H₂⁺ at a bond length of 6 in a trap, lowest πu state: finding a lower bound with a short, complete proof

An electron moves around two fixed nuclei on the z axis: A, of charge 1, at z = −3, and B, of charge 1, at z = 3. Its distances are a from A, b from B and r from the origin. A harmonic trap of frequency 0.1 is centred on the origin. E is the lowest level with angular momentum 1 about the z axis. In atomic units, without the constant Coulomb energy between A and B,
  H = −∇²/2 + V, with V = −1/a − 1/b + r²/200.
A large variational calculation gives a computed E, which guides the searches but is not used in the proofs. The task is to prove a lower bound without a basis set, and to find an upper bound.

Use the prolate spheroidal coordinates λ = (a + b)/6 and μ = (a − b)/6, and let p = λ² − μ², so that λ ≥ 1, −1 ≤ μ ≤ 1 and V = 9(−1 + λ² + μ²)/200 − 2λ/(3p). The lowest state is unique and has no nodes beyond those that its symmetry forces, so it is χ times a function of λ and μ that is even in μ, where χ = x + iy. As ∇²χ = 0, ∇²(χf) = χΔf, where Δf = ∇²f + 2∇χ·∇f/χ. Then
  |∇λ|² = (λ² − 1)/(9p), |∇μ|² = (1 − μ²)/(9p), ∇λ·∇μ = 0, Δλ = 4λ/(9p), Δμ = −4μ/(9p).

The local energy of φ = χ exp(−S) is
  W = Hφ/φ = V + ΔS/2 − |∇S|²/2.
For any state ψ of this form, integration by parts gives ⟨ψ|H − W|ψ⟩ = ∫|∇ψ − ψ∇φ/φ|²/2 ≥ 0, so E ≥ inf W (Barta's inequality). Here S must be finite inside the region. It may have cusps, but no kink across a surface, which would add a delta function to W. To be checked by hand, the proof must be short, so allow at most 30 terms in the numerator of W minus a constant, as one fraction in λ and μ. Limits are for ε → 0⁺. Proved bounds are rounded outwards.

A beam search adds simple terms to S one at a time, within that limit, with constants sized from the variational calculation. At each step it keeps up to three forms of S, judged by their gap to the computed E and the length of the numerator, and in all it tries about 180. The steps below retrace the start of the winning form, and show in hindsight that all but the last fall short of the final bound. Each new term is compared with others that are picked afterwards, from those that do clearly worse, or from the best few of those that are too long for the search.

Start with S = αλ, for which
  W = −α²(λ² − 1)/(18p) + 9(−1 + λ² + μ²)/200 + 2(α − 3)λ/(9p).
A search over simple configurations finds one that bounds inf W from above.
  At λ = 1.5, μ = 1 (on the axis, 1.5 from B), W is W₁ = −α²/18 + 4α/15 − 559/800.
So inf W ≤ W₁ = −303/800 − (5α − 12)²/450. Whatever the coefficients, that is at most −0.37.

Some candidates for a term βf, with all the coefficients optimized (computed):
  f | terms in the numerator | best β | inf W
  1/(3 + λ + μ) + 1/(3 + λ − μ) | 48 | −22 | −0.270
  μ² | 6 | −0.42 | −0.231
  1/λ | 10 | 0.32 | −0.402
Another candidate within the limit, ln(5 + λ² − μ²), does better at this step. But the winning form has f = μ², for which Δf = 2(1 − 5μ²)/(9p), so that S = αλ + βμ² and
  W = β(1 − μ²)/(9p) − α²(λ² − 1)/(18p) + 9(−1 + λ² + μ²)/200 + 2(α − 3)λ/(9p) − 4βμ²/(9p) − 2β²μ²(1 − μ²)/(9p).
A search over simple configurations finds one that bounds inf W from above.
  At λ = 1.5, μ = 0.5 (3.0 from B), W is W₁ = −5α²/144 − β²/48 + α/6 − β/72 − 173/400.
So inf W ≤ W₁ = −1243/5400 − (5α − 12)²/720 − (3β + 1)²/432. Whatever the coefficients, that is at most −0.23.

Some candidates for a term γf, with all the coefficients optimized (computed):
  f | terms in the numerator | best γ | inf W
  λ² | 7 | 0.33 | −0.2099
  λμ² | 10 | no gain (meaning under about 1% of what is left to gain)
  1/λ | 10 | 0.58 | −0.2205
  1/(3 + λ + μ) + 1/(3 + λ − μ) | 49 | 4.9 | −0.2254
  μ²/(1 + λ) | 16 | no gain
  ln(1 + λ²μ²) | 20 | 0.0065 | −0.2310
  λ/(3 + λ) | 19 | −8.3 | −0.2140
The winning form has f = λ², for which Δf = 2(5λ² − 1)/(9p), so that S = αλ + βμ² + γλ².
The winning form has one more term, μ⁴, which raises inf W to about −0.20902 (computed). But no short proof is found beyond this step, so stop here.
This step's optimum has α ≈ 1.59, β ≈ −0.378 and γ ≈ 0.326. To leave room to round the coefficients, aim for E ≥ −0.21. No short proof of that is found, so settle for E ≥ −0.2104.

Round the coefficients to fractions one at a time, optimizing the rest again. Repeat with larger denominators, and keep the shortest proof found. With S = 1.595λ − 0.38μ² + 0.325λ²,
  p(V + 0.2104) = −2λ/3 + 827λ²/5000 + 9λ⁴/200 − 827μ²/5000 − 9μ⁴/200
  pΔS/2 = −13/360 + 319λ/900 + 13λ²/72 + 19μ²/90 − 19/450
  p|∇S|²/2 = (319/200 + 13λ/20)²(λ² − 1)/18 + 361μ²(1 − μ²)/11250
The variables separate, as p(W + 0.2104) = F + G with
  F = 75761/720000 − 7093λ/36000 + 164227λ²/720000 − 4147λ³/36000 + 31λ⁴/1440
  G = −19/450 + 613μ²/45000 − 581μ⁴/45000
Numerically, F is lowest near λ = 1.01, at 0.04262, and G near μ = 0.00, at −0.04222. As p > 0, it is enough to prove F ≥ 0.0424 and G ≥ −0.0424.
Clearing the denominators of F,
  N = 720000(F − 0.0424) = 45233 − 141860λ + 164227λ² − 82940λ³ + 15500λ⁴
Put λ = 1 + v, with v ≥ 0. Then
  N = 160 − 226v + 8407v² − 20940v³ + 15500v⁴
Rounding each coefficient down gives N ≥ 10Q, where
  Q = 16 − 23v + 840v² − 2100v³ + 1500v⁴
    Its terms come closest to cancelling near v = 0.76, so try simple squares, including some that are small there, and choose among them by linear programming:
    = 90v²(3 − 4v)² + 3(2 − 3v)² + 4 + 13v + 3v² + 60v³ + 60v⁴
Clearing the denominators of G,
  M = 45000(0.0424 + G) = 8 + 613μ² − 581μ⁴
Using the symmetry, take 0 ≤ μ ≤ 1. Then rounding each coefficient down gives M ≥ 2R, where
  R = 4 + 305μ² − 295μ⁴ = 295μ²(1 − μ²) + 4 + 10μ²
In the final forms, every term is a product of squares and of factors that are nonnegative in the allowed ranges, so W ≥ −0.2104 everywhere, and E ≥ −0.2104.

For an upper bound, try ψ = χP exp(−S), with S = αλ and P a polynomial. With the parameters optimized (computed), a constant polynomial gives −0.20489.
For one more term in it, eight candidates are tried. The best, and a few of those that do clearly worse, would give:
  (1 − μ²)(λ² − 1): −0.20649
  μ⁴: −0.20631
  λ²: −0.20675
  λ: −0.20666
  λ³: −0.20682
Keep λ³.
The other seven are tried for the next term, and are listed in the same way:
  λ²μ²: −0.20860
  μ⁴: −0.20787
  λμ²: −0.20839
Keep λ²μ².

Take S = 13λ/3 and P = 2 + 5λ³ + 3λ²μ². By the variational principle E ≤ ⟨WP² + |∇P|²/2⟩/⟨P²⟩, where ⟨X⟩ is the mean of X with weight |χ|² exp(−2S). Here
  W = V + ΔS/2 − |∇S|²/2 = 169/(162p) − 9/200 + 8λ/(27p) − 169λ²/(162p) + 9λ²/200 + 9μ²/200
  P² = 4 + 20λ³ + 12λ²μ² + 25λ⁶ + 30λ⁵μ² + 9λ⁴μ⁴
  |∇P|²/2 = −(25λ⁴ + 20λ³μ² − 25λ⁶ − 4λ⁴μ² + 4λ²μ⁴ − 20λ⁵μ²)/(2p)
The volume element times |χ|² is proportional to (1 − μ²)(λ² − 1)(λ² − μ²), with μ from 0 to 1 and λ from 1 to ∞. Every integrand is then a polynomial times exp(−kλ), and the integrals Aₙ of λⁿ exp(−kλ) obey Aₙ = A₀ + nAₙ₋₁/k.
With the exact means, ⟨P²⟩ ≈ 267.908 and ⟨WP² + |∇P|²/2⟩ ≈ −55.8794, which proves E ≤ −0.20857.

Together, −0.2104 ≤ E ≤ −0.20857, a window of 0.00183.